The spin of six strongly repelling electrons on a seven-site cluster with 14 bonds

The seven sites have one orbital each, and the 14 bonds are 1–2–3–4–5–6, 1–4, 1–5, 1–6, 1–7, 2–4, 2–6, 3–5, 3–6 and 3–7. The Hamiltonian is H = −t Σ hᵢⱼ + U Σ nᵢ↑nᵢ↓, where hᵢⱼ = Σσ (c†ᵢσ cⱼσ + h.c.) hops along a bond. Here t = −1, so energies are in units of |t|.

This finite Hubbard model holds six electrons, and E(S) is its lowest energy with total spin S. Which spin does the ground state have at large U, and from which U on can that be proved?

Each U that suffices for the proof is rounded up, as are bounds marked ≤, and any U up to which a trial state wins is rounded down. Ratios and percentages come from the printed numbers.

The one-electron levels are −2.5456, −2, 0 (three times), 0.3769 and 4.1687. The fully polarized state fills the lowest six, for an energy of −4.1687 at any U. There is one hole, and the product of the matrix elements −t is positive around every loop, so Nagaoka's theorem puts that state among the lowest at U = ∞. Let T be the hopping, P project on states with no doubly occupied site, and Q = 1 − P. At U = ∞ only PTP is left.

S | multiplets in P | in Q | lowest of T | lowest of PTP
0 | 35 | 455 | −9.0912 | −3.0000
1 | 63 | 525 | −9.0912 | −3.5331
2 | 35 | 105 | −7.0912 | −4.0755
3 | 7 | 0 | −4.1687 | −4.1687

The septet wins at U = ∞, and since that state feels no repulsion, its energy E* ≈ −4.1687 is an upper bound at every U. For another spin, let γ be the height of PTP above E*, and κ the depth of T below E*, so that Q(H − E*)Q ≥ U − κ. With B = QTP, the Schur complement shows that this spin lies above E* once U > κ + ‖B(PTP − E*)⁻¹B†‖, and more crudely once U > κ + ‖B‖²/γ. For S = 2 the crude value is about 2.9225 + 18.20/0.0932. Keeping all of QHQ gives the exact U at which the spin passes E*. Each value is rounded up and verified (0.3 s in all), and covers every larger U.

S | κ | γ | ‖B‖² | U that suffices: crude | with the resolvent | with all of QHQ
0 | 4.9225 | 1.1687 | 27.64 | 28.6 | 18.3 | 11.9
1 | 4.9225 | 0.6356 | 26.18 | 46.2 | 23.2 | 16.9
2 | 2.9225 | 0.0932 | 18.20 | 199 | 50.9 | 46.9

So the ground state is a septet for every U ≥ 46.9. The crude test asks for 4.2 times that, and the resolvent for 1.09 times. Trial states show where full polarization fails. Moving the top electron to the lowest orbital with its spin reversed gains 2.9225, and costs U times the double occupancy Σ⟨nᵢ↑⟩⟨nᵢ↓⟩ = 2×0.795×0.295 + 4×0.807×0.057 + 0.182×0.182 ≈ 0.686. A Gutzwiller factor g on the doubly occupied amplitudes trades one for the other.

g | ⟨T⟩ − E* ≤ | double occupancy ≤ | beats E* for U <
1 | −2.9225 | 0.68611 | 4.25
0.7 | −2.7397 | 0.51715 | 5.29
0.5 | −2.2425 | 0.35336 | 6.34
0.3 | −1.2003 | 0.16438 | 7.30
0.2 | −0.4470 | 0.08040 | 5.55
0.1 | 0.4116 | 0.02139 | never

The best state with one reversed spin beats E* up to U = 46.8. The threshold for full polarization therefore lies between 46.8 and 46.9. The table's best Gutzwiller state gets to 16% of the latter. Uncertified values of E(S) − E*, for the spins that depend on U, are:

U | S = 0 | S = 1 | S = 2
1 | −3.827 | −3.823 | −2.285
2 | −2.918 | −2.914 | −1.757
5 | −1.212 | −1.312 | −0.837
10 | −0.191 | −0.414 | −0.363
20 | 0.457 | 0.098 | −0.128
50 | 0.879 | 0.419 | 0.006
100 | 1.023 | 0.527 | 0.050

Other electron numbers N < 7 go the same way.

N | E* | other S | κ | γ | ‖B‖² | U with the resolvent | with all of QHQ
2 | −4.5456 (S = 1) | 0 | 0.5456 | 0.5456 | 17.01 | 9.18 | 4.09
3 | −5.5545 (S = 1/2) | 3/2 | −1.0089 | 1.0089 | 0.00 | 0 | 0
4 | −6.1821 (S = 0) | 1 | 0.9091 | 0.6965 | 19.98 | 10.4 | 5.62
4 | the same | 2 | −1.6365 | 1.6365 | 0.00 | 0 | 0
5 | −5.2776 (S = 1/2) | 3/2 | 1.8136 | 0.2398 | 20.37 | 29.4 | 25
5 | the same | 5/2 | −0.7320 | 0.7320 | 0.00 | 0 | 0